First hole band in a continuum model of WSe₂/MoSe₂ at 2°

Take a moiré period of 9.5 nm and a mass of 0.43 mₑ, rounded so that a wave p = (h, j), in reciprocal vectors 60° apart, costs 52|p|² = 52(h² + hj + j²) meV. Summing over g = (1, 0), (−1, 1), (0, −1), and with illustrative couplings, one valley's holes see −42 Σ cos(g·r + 95°). K is (1/3, 1/3). With bands E₁(k) ≤ E₂(k) ≤ …, bound the first one's width W and the gap Δ = min E₂ − max E₁.

Bounds not marked as approximate are rounded outwards (lower ones down, upper ones up), scaled squared distances up and margins down. Percentages and bounds on W and Δ come from the printed numbers.

The potential is at least −114.2, so H ≥ 52|p|² − 114.2. Using that on the waves beyond a cutoff, in the Schur complement, gives a lower matrix to set against Ritz's. At Γ and ±K, combine each wave with its turns by 120°, which takes (1, 0) to (−1, 1), and by 240°, weighted by 1, ωᵐ and ω²ᵐ, with ω = exp(2πi/3). H conserves this rotation index m, and the waves with |p|² ≤ 1/3 give these small matrices:

k | m | diagonal entry | lowest level ≤ | with more waves
Γ | 0 | 0 | 0 | [−45.102, −45.101]
Γ | 1 | – | – | [19.113, 19.114]
Γ | 2 | – | – | [19.113, 19.114]
K | 0 | 52/3 − 42 cos 95° ≈ 20.994 | 20.994 | [8.602, 8.603]
K | 1 | 52/3 − 42 cos 215° ≈ 51.738 | 51.738 | [14.705, 14.706]
K | 2 | 52/3 − 42 cos 335° ≈ −20.7316 | −20.731 | [−44.245, −44.244]

Time reversal gives −K the levels of K, with m = 1 and 2 exchanged. In the whole zone |k| ≤ 1/√3, and one lower matrix serves for all levels below 21 if the omitted waves lie higher:

waves | omitted waves at least | upper − lower for E₁ and E₂ at the corners
13 | 52(√4 − 1/√3)² − 114.2 ≈ −9 | no bound
19 | 52(√7 − 1/√3)² − 114.2 ≈ 108 | up to about 1.8
37 | 52(√12 − 1/√3)² − 114.2 ≈ 319 | up to about 0.013
61 | 52(√19 − 1/√3)² − 114.2 ≈ 629 | up to about 4.5×10⁻⁵

The symmetry k → −k, the rotations and a mirror with complex conjugation leave 1/12 of the zone, a triangle with corners Γ = (0, 0), M = (1/2, 0) and K = (1/3, 1/3). Cut it into cells, and let μ ≤ E₁ be the lower matrix's least eigenvalue. For any point c, μ − 52|k − c|² is concave in k, so its least value at the corners bounds the whole cell. With rounded entries, four triangles give E₁ ≥ −45.937:

corners | μ there | c | 52 × squared distance to c | least difference
Γ, (1/4, 0), (1/12, 1/12) | −45.102, −44.730, −44.961 | (0.11, 0) | 0.630, 1.020, 0.283 | −45.750
(1/12, 1/12), (1/4, 0), (1/6, 1/6) | −44.961, −44.730, −44.635 | (0.15, 0.08) | 0.221, 0.437, 0.481 | −45.182
(1/6, 1/6), M, K | −44.635, −44.343, −44.245 | (0.32, 0.16) | 1.172, 1.519, 1.692 | −45.937
(1/4, 0), M, (1/6, 1/6) | −44.730, −44.343, −44.635 | (0.32, 0.08) | 0.879, 1.269, 0.923 | −45.612

From above, freeze each cell's lowest state at its centre. Its energy is convex in k, so the corners prove E₁ ≤ −42.720:

corners | frozen state's energy there
Γ, (1/4, 0), (1/6, 1/6) | −43.698, −44.283, −43.838
(1/6, 1/6), M, K | −43.077, −42.897, −42.720
(1/4, 0), (1/3, 1/12), (1/6, 1/6) | −44.384, −44.059, −44.297
(1/4, 0), M, (1/3, 1/12) | −43.832, −43.400, −44.327

E₂ is bounded from below like E₁, after adding to the lower matrix a large multiple of the projector on the centre's lowest state, which has rank one. Conversely, E₁ ≤ −45.10140 at Γ, E₁ ≥ −44.24478 at K and E₂ ≤ 8.37661 at M, so Δ ≤ 52.62139 and W ≥ 0.85662. The slack is the distance to that, as a share of it. Now bisect the worst cell repeatedly, each half keeping its parent's bound if that is better. Here the corner values and distances aren't rounded.

triangles, at most | min E₁ ≥ | max E₁ ≤ | min E₂ ≥ | W ≤ | slack | time
4 | −45.862 | −42.720 | 6.940 | 3.142 | 267% | 0.1 s
16 | −45.140 | −43.930 | 8.282 | 1.210 | 41% | 0.5 s
64 | −45.102 | −44.225 | 8.376 | 0.877 | 2.4% | 2.4 s
256 | −45.10141 | −44.24475 | 8.37653 | 0.85666 | 0.0047% | 3.9 s

So 0.85662 ≤ W ≤ 0.85666 and 52.62128 ≤ Δ ≤ 52.62139 meV. The band is isolated, with Δ/W ≥ 61, and has m = 0, 2 and 1 at Γ, K and −K.

As the amplitude varies from its 42 meV, these are the lowest state's m and the least margin by which it lies below the next:

amplitude | Γ | K | −K
2 | 0, by 50 | 2, by 2.0 | 1, by 2.0
6 | 0, by 47 | 2, by 6.4 | 1, by 6.4
20 | 0, by 49 | 2, by 24 | 1, by 24
60 | 0, by 77 | 2, by 72 | 1, by 72